Particular solutions in a notched hexagon

The vertices are A(0, 0), B(4, 2), C(2, 4), D(1, 4), E(1, 3) and F(0, 3), anticlockwise. Enclose the lowest eigenvalues of the continuum −∇² with hard walls.

Bounds are rounded outwards (lower ones down, upper ones up), and the relative error ε is rounded up.

In polar coordinates about a corner, with θ = 0 on the next side and continuous across the polygon, write [ν] = J_ν(1.59r) sin νθ. If ν is a multiple of 180°/angle, this vanishes on both adjacent sides. The sum u of the terms below solves −∇²u = 1.59²u exactly, and is fitted to be small on the walls. Every fit starts from an accurate finite-element estimate of the level.

corner | angle | terms | r, θ at (1.8, 2.2) | value there
A | 63.43° | −1.04[2.838] | 2.843, 24.1° | −0.399
B | 71.57° | 2.29[2.515] | 2.209, 39.8° | 1.024
C | 135° | 1.22[4/3] − 3.88[8/3] + 2.7[4] | 1.811, 83.7° | 1.358
D | 90° | −3.33[2] − 6.05[4] | 1.970, 24.0° | −2.104
E | 270° | 1.28[2/3] + 0.35[4/3] − 1.84[2] − 1.46[8/3] − 1.9[10/3] + 2.57[4] − 1.09[14/3] | 1.131, 135.0° | 1.222
F | 90° | 0.22[2] + 1.2[4] | 1.970, 66.0° | −0.100

side | u at its midpoint, corner by corner | proved bound on its size along the side
AB | 0.9785 − 2.3540 + 1.3285 + 0.0481 = 0.0011 | 0.012
BC | 0.1295 + 0.0343 − 0.1642 = −0.0004 | 0.0029
CD | 0.1492 + 0.1377 − 0.2837 + 1×10⁻⁵ ≈ 0.0032 | 0.0052
DE | −0.0894 + 0.2388 − 0.1227 − 0.0274 = −0.0007 | 0.0044
EF | −0.1718 − 0.0037 − 0.7554 + 0.9299 = −0.0010 | 0.0063
FA | −0.3078 − 1.4537 + 2.5989 − 0.8334 = 0.0040 | 0.012

On the disc of radius 1.1 about (1.8, 2.2), the angular mean of u is 1.001 J₀(1.59r), whose square integrates to 1.001²π×1.1²(J₀² + J₁²), with J₀ = 0.370 and J₁ = 0.580 at the rim. So ‖u‖ ≥ 1.34. Then ε = (wall maximum)√area/‖u‖ ≤ 0.012√9/1.34 ≤ 0.027, and Moler–Payne puts a level between 1.59²/(1 ± ε), in [2.46, 2.60]. It is λ₁, since finite elements prove λ₂ ≥ 4.96. Longer sums, with the wavenumber refitted, give:

terms | relative error ε | lower | upper | time
24 | 0.0025 | 2.520 | 2.533 | 0.2 s
32 | 8.3×10⁻⁵ | 2.52615 | 2.52658 | 0.2 s
40 | 5.0×10⁻⁵ | 2.52624 | 2.52650 | 0.3 s
48 | 4.5×10⁻⁶ | 2.526355 | 2.526379 | 0.4 s

With one corner left out and all 40 terms placed at the others, ε is 0.52 without E (ν = 2/3), 0.0099 without C (ν = 4/3), 0.00032 without B (ν = 2.515), 7.7×10⁻⁵ without A (ν = 2.838), 2.5×10⁻⁵ without D (ν = 2) and 1.9×10⁻⁵ without F (ν = 2).

Higher levels are enclosed in the same way, and numbered by finite-element bounds on their neighbours.

level | the one before ≤ | the next ≥ | ε, 48 terms | enclosure
2 | 2.53 | 7.03 | 3.7×10⁻⁶ | 5.017562 to 5.017601
3 | 5.02 | 8.84 | 2.0×10⁻⁵ | 7.14999 to 7.15029
4 | 7.16 | 9.64 | 4.5×10⁻⁶ | 9.006575 to 9.006657